A lower bound worked in full for CH₃Se, (5e, 4o)

The model geometry is C3v, with these bond lengths in Å: C–Se 1.94; each C–H 1.09. Angle: H1–C–H2 109°. H is the Coulomb Hamiltonian of 5 electrons in the 4 natural orbitals of a ²A′ CASSCF/def2-SVP solution, with 19 inner orbitals (14 a′, 5 a″) kept full.

Orbitals (Cs labels; main atomic weights):
1 (a″): Se 4p
2 (a′): σ(C–Se); Se 4p 52%, C 2p 39%
3 (a′): Se 4p
4 (a′): σ*(C–Se); Se 4p 44%, C 2p 34%

With E_pq = Σ_σ a†_pσ a_qσ, and leaving out the constant energy of the nuclei and inner orbitals, H = Σ h_pq E_pq + ½ Σ (pq|rs)(E_pq E_rs − δ_qr E_ps). The integrals below, rounded to whole millihartrees (mEh), define this finite model, whose lower bounds say nothing about the continuum. Those not related to them by permutation symmetry are zero.
h₁₁ = −1810, h₂₂ = −2039, h₃₃ = −1795, h₄₄ = −1506, h₂₄ = 74
(11|11) = 420, (22|22) = 496, (33|33) = 424, (44|44) = 524, (11|22) = 344, (11|33) = 374, (11|44) = 348, (22|33) = 344, (22|44) = 493, (33|44) = 347
(12|12) = 15, (13|13) = 24, (14|14) = 19, (23|23) = 14, (24|24) = 138, (34|34) = 18
(11|24) = −53, (12|14) = −12, (22|24) = 71, (23|34) = −12, (24|33) = −54, (24|44) = 92

Enclose its lowest doublet energy E by a trial state and a certificate short enough to check.

Energy bounds are rounded outwards (lower ones down, upper ones up), and floors on eigenvalues and the certificate's constant are rounded down. Gaps come from the printed energies.

The determinant Φ with occupations |2210⟩ has E₀ = 2h₁₁ + 2h₂₂ + h₃₃ + (11|11) + (22|22) + 4(11|22) + 2(11|33) + 2(22|33) − 2(12|12) − (13|13) − (23|23) = −5833. These orthogonal functions have its spin:
E₄₂²Φ/2, with coupling to Φ (24|24) = 138, lies −2h₂₂ + 2h₄₄ − (22|22) + (44|44) − 4(11|22) + 4(11|44) − 2(22|33) + 2(33|44) + 2(12|12) − 2(14|14) + (23|23) − (34|34) = 1104 above it
E₃₂E₄₃Φ, with squared norm 2 and coupling to Φ −h₂₄ − 2(11|24) + (12|14) − (22|24) + 2(23|34) − (24|33) = −21
E₄₁²Φ/2, with coupling to Φ (14|14) = 19
On Φ and these, H − E₀ has the lower triangle [0; 138, 1104; −21, −6, 974; 19, 15, −12, 1014]. The coefficients 1, −0.12, 0.02, −0.02 give E ≤ −5833 − 17.9168/1.0156 ≤ −5850.64. Full CI, which is numerically exact, gives E ≤ −5850.870, so the correlation energy E₀ − E is 17.870 mEh.

On 5 electrons, H is a sum over pairs of K = (h + h′)/4 + v, where h and h′ act on the pair's two electrons and v is their repulsion. A doublet has on average 4 singlet and 6 triplet pairs. Each costs at least K's lowest eigenvalue for its spin (the D condition). The normalized pair 11 has 2×(−1810)/4 + 420 = −485.0, and 12 has (−1810 − 2039)/4 + 344 ± 15. Here are K's blocks, as rounded lower triangles, each with a floor on its eigenvalues that was proved by exact elimination.
Singlet 11, 22, 24, 33, 44: [−485.0; 15.0, −523.5; −17.0, 126.6, −255.3; 24.0, 14.0, −17.0, −473.5; 19.0, 138.0, 156.3, 18.0, −229.0] ≥ −595.2
Singlet 12, 14: [−603.3; −46.5, −462.0] ≥ −617.3
Singlet 13: at least −503.3
Singlet 23, 34: [−600.5; −47.5, −460.3] ≥ −615.1
Triplet 12, 14: [−633.3; −22.5, −500.0] ≥ −637.0
Triplet 13: at least −551.3
Triplet 23, 34: [−628.5; 23.5, −496.3] ≥ −632.6
Triplet 24: at least −531.3
So E ≥ −4×617.3 − 6×637.0 = −6291.2, a gap of 2464% of the correlation energy.

Holes give the Q condition. The full shell has the Fock elements F₁₁ = −1810 + 420 + 2×344 − 15 + 2×374 − 24 + 2×348 − 19 = 684, F₂₂ = −2039 + 496 + 2×344 − 15 + 2×344 − 14 + 2×493 − 138 = 652, F₃₃ = −1795 + 424 + 2×374 − 24 + 2×344 − 14 + 2×347 − 18 = 703, F₄₄ = −1506 + 524 + 2×348 − 19 + 2×493 − 138 + 2×347 − 18 = 1219 and F₂₄ = 47, and the energy tr(h + F) = −3892. Its 3 holes have −F for h and the same repulsion, and form 1.5 singlet and 1.5 triplet pairs.
Singlet 11, 22, 24, 33, 44: [−264.0; 15.0, −156.0; −17.0, 67.2, −304.5; 24.0, 14.0, −17.0, −279.0; 19.0, 138.0, 96.9, 18.0, −695.0] ≥ −744.1
Singlet 12, 14: [−309.0; −88.5, −584.5] ≥ −610.5
Singlet 13: −295.5
Singlet 23, 34: [−319.5; −89.5, −596.0] ≥ −622.5
Triplet 12, 14: [−339.0; −64.5, −622.5] ≥ −636.5
Triplet 13: −343.5
Triplet 23, 34: [−347.5; 65.5, −632.0] ≥ −646.4
Triplet 24: −580.5
So E ≥ −3892 − 1.5×744.1 − 1.5×646.4 ≥ −5977.8, a gap of 710%.

Subtracting squares first does better. Let γ_pq = ⟨E_pq⟩ and Γ_pq,rs = Σ_στ ⟨a†_pσ a†_qτ a_sτ a_rσ⟩ = Γ_qp,sr = Γ_rs,pq in a real state, so that ⟨H⟩ = Σ h_pq γ_pq + ½ Σ (pr|qs) Γ_pq,rs. ‖B‖² is ⟨B†B⟩ summed over any spin components, P†_pq = a†_p↑a†_q↓ + a†_q↑a†_p↓ (one term if p = q), and σ_pq = a†_p σ a_q with Pauli's matrices.
s₁ = ‖P†₂₂ + 0.87P†₂₄ + 0.13P†₄₄‖² = 2.5307 − 1.7569γ₂₂ − 0.7738γ₄₄ − 1.9662γ₂₄ + 0.5Γ₂₂,₂₂ + 0.7569Γ₂₄,₂₄ + 0.7569Γ₂₄,₄₂ + 0.00845Γ₄₄,₄₄ + 1.74Γ₂₂,₂₄ + 0.13Γ₂₂,₄₄ + 0.2262Γ₂₄,₄₄
s₂ = ‖P†₂₄ − 0.17P†₁₁‖² = 2.0289 − 0.0289γ₁₁ − γ₂₂ − γ₄₄ + 0.01445Γ₁₁,₁₁ + Γ₂₄,₂₄ + Γ₂₄,₄₂ − 0.34Γ₁₁,₂₄
s₃ = ‖σ₂₄ − 0.12σ₄₂ + 0.05σ₃₃‖² = 0.0432γ₂₂ + 0.0075γ₃₃ + 3γ₄₄ − 2.0288Γ₂₄,₂₄ − 1.0144Γ₂₄,₄₂ − 0.0075Γ₃₃,₃₃ + 0.72Γ₂₂,₄₄ − 0.176Γ₂₃,₃₄ − 0.088Γ₂₃,₄₃
s₄ = ‖P†₁₁ + 0.27P†₂₂ + 0.11P†₄₄‖² = 1.085 − γ₁₁ − 0.0729γ₂₂ − 0.0121γ₄₄ + 0.5Γ₁₁,₁₁ + 0.03645Γ₂₂,₂₂ + 0.00605Γ₄₄,₄₄ + 0.27Γ₁₁,₂₂ + 0.11Γ₁₁,₄₄ + 0.0297Γ₂₂,₄₄
s₅ = ‖P†₂₂ + 0.33P†₃₃ + 0.13P†₄₄‖² = 1.1258 − γ₂₂ − 0.1089γ₃₃ − 0.0169γ₄₄ + 0.5Γ₂₂,₂₂ + 0.05445Γ₃₃,₃₃ + 0.00845Γ₄₄,₄₄ + 0.33Γ₂₂,₃₃ + 0.13Γ₂₂,₄₄ + 0.0429Γ₃₃,₄₄
s₆ = ‖P†₁₃‖² = 2 − γ₁₁ − γ₃₃ + Γ₁₃,₁₃ + Γ₁₃,₃₁
s₇ = ‖E₃₄ − E₂₃‖² = γ₃₃ + γ₄₄ + Γ₂₃,₃₂ + Γ₃₄,₄₃ − 2Γ₂₄,₃₃
s₈ = ‖P†₃₃ + 0.42P†₁₁‖² = 1.1764 − 0.1764γ₁₁ − γ₃₃ + 0.0882Γ₁₁,₁₁ + 0.5Γ₃₃,₃₃ + 0.42Γ₁₁,₃₃
s₉ = ‖E₁₂ − 0.93E₁₄‖² = γ₂₂ + 0.8649γ₄₄ − 1.86γ₂₄ + Γ₁₂,₂₁ + 0.8649Γ₁₄,₄₁ − 1.86Γ₁₂,₄₁
s₁₀ = ‖P†₁₄ − 0.63P†₁₂‖² = 2.7938 − 1.3969γ₁₁ − 0.3969γ₂₂ − γ₄₄ + 1.26γ₂₄ + 0.3969Γ₁₂,₁₂ + 0.3969Γ₁₂,₂₁ + Γ₁₄,₁₄ + Γ₁₄,₄₁ − 1.26Γ₁₂,₁₄ − 1.26Γ₁₂,₄₁

In ⟨H⟩ − 118s₁ − 128.1s₂ − 124s₃ − 50s₄ − 35s₅ − 20s₆ − 10.1s₇ − 54.6s₈ − 8s₉ − 7s₁₀, these coefficients change:
constant: −2.5307×118 − 2.0289×128.1 − 1.085×50 − 1.1258×35 − 2×20 − 1.1764×54.6 − 2.7938×7 ≥ −775.97
γ₁₁: −1810 + 0.0289×128.1 + 50 + 20 + 0.1764×54.6 + 1.3969×7 ≈ −1716.89
γ₂₂: −2039 + 1.7569×118 + 128.1 − 0.0432×124 + 0.0729×50 + 35 − 8 + 0.3969×7 ≈ −1675.52
γ₃₃: −1795 − 0.0075×124 + 0.1089×35 + 20 − 10.1 + 54.6 ≈ −1727.62
γ₄₄: −1506 + 0.7738×118 + 128.1 − 3×124 + 0.0121×50 + 0.0169×35 − 10.1 − 0.8649×8 + 7 ≈ −1667.41
γ₂₄: 148 + 1.9662×118 + 1.86×8 − 1.26×7 ≈ 386.07
Γ₁₁,₁₁: 210 − 0.01445×128.1 − 0.5×50 − 0.0882×54.6 ≈ 178.33
Γ₁₂,₁₂: 344 − 0.3969×7 ≈ 341.22
Γ₁₂,₂₁: 15 − 8 − 0.3969×7 ≈ 4.22
Γ₁₃,₁₃: 374 − 20 = 354
Γ₁₃,₃₁: 24 − 20 = 4
Γ₁₄,₁₄: 348 − 7 = 341
Γ₁₄,₄₁: 19 − 0.8649×8 − 7 ≈ 5.08
Γ₂₂,₂₂: 248 − 0.5×118 − 0.03645×50 − 0.5×35 ≈ 169.68
Γ₂₃,₃₂: 14 − 10.1 = 3.9
Γ₂₄,₂₄: 493 − 0.7569×118 − 128.1 + 2.0288×124 ≈ 527.16
Γ₂₄,₄₂: 138 − 0.7569×118 − 128.1 + 1.0144×124 ≈ 46.37
Γ₃₃,₃₃: 212 + 0.0075×124 − 0.05445×35 − 0.5×54.6 ≈ 183.72
Γ₃₄,₄₃: 18 − 10.1 = 7.9
Γ₄₄,₄₄: 262 − 0.00845×118 − 0.00605×50 − 0.00845×35 ≈ 260.4
Γ₁₁,₂₂: 15 − 0.27×50 = 1.5
Γ₁₁,₂₄: −24 + 0.34×128.1 ≈ 19.55
Γ₁₁,₃₃: 24 − 0.42×54.6 ≈ 1.07
Γ₁₁,₄₄: 19 − 0.11×50 = 13.5
Γ₁₂,₁₄: −106 + 1.26×7 = −97.18
Γ₁₂,₄₁: −24 + 1.86×8 + 1.26×7 = −0.3
Γ₂₂,₂₄: 142 − 1.74×118 = −63.32
Γ₂₂,₃₃: 14 − 0.33×35 = 2.45
Γ₂₂,₄₄: 138 − 0.13×118 − 0.72×124 − 0.0297×50 − 0.13×35 ≈ 27.35
Γ₂₃,₃₄: −24 + 0.176×124 ≈ −2.18
Γ₂₃,₄₃: −108 + 0.088×124 ≈ −97.09
Γ₂₄,₃₃: −24 + 2×10.1 = −3.8
Γ₂₄,₄₄: 184 − 0.2262×118 ≈ 157.31
Γ₃₃,₄₄: 18 − 0.0429×35 ≈ 16.5
Sharing each, unrounded, among its equal moments gives new integrals, and a new K.
Singlet 11, 22, 24, 33, 44: [−501.78; 1.50, −498.40; 13.83, 23.47, −262.21; 1.07, 2.45, −2.69, −496.36; 13.50, 27.35, 179.48, 16.50, −312.90] ≥ −503.09
Singlet 12, 14: [−502.66; −0.48, −499.99] ≥ −502.75
Singlet 13: at least −503.13
Singlet 23, 34: [−502.88; −1.37, −493.86] ≥ −503.09
Triplet 12, 14: [−511.10; −0.18, −510.16] ≥ −511.14
Triplet 13: at least −511.13
Triplet 23, 34: [−510.68; −0.80, −509.66] ≥ −511.13
Triplet 24: at least −354.95
So E ≥ −775.97 − 4×503.13 − 6×511.14 = −5855.33, a gap of 25%, and with the short trial state −5855.33 ≤ E ≤ −5850.64.

What each square buys, with the weights optimized afresh each time:
square | E ≥ with those up to it | E ≥ with all but it
s₁ | −6101 | −6112
s₂ | −6015.5 | −5982.7
s₃ | −5947.4 | −5972.9
s₄ | −5917.4 | −5911.7
s₅ | −5909.1 | −5880.4
s₆ | −5900.0 | −5873.3
s₇ | −5893.3 | −5882.3
s₈ | −5890.0 | −5891.9
s₉ | −5858.0 | −5878.1
s₁₀ | −5854.6 | −5858.0

A semidefinite program over all squares of aa, a†a† and a†a (DQG) certifies −5851.490 (a gap of 3.5%, in 0.02 s). Adding T1 and T2′, the sums of two squares of cubic operators whose three-electron terms cancel, gives −5850.871 (exact but for rounding).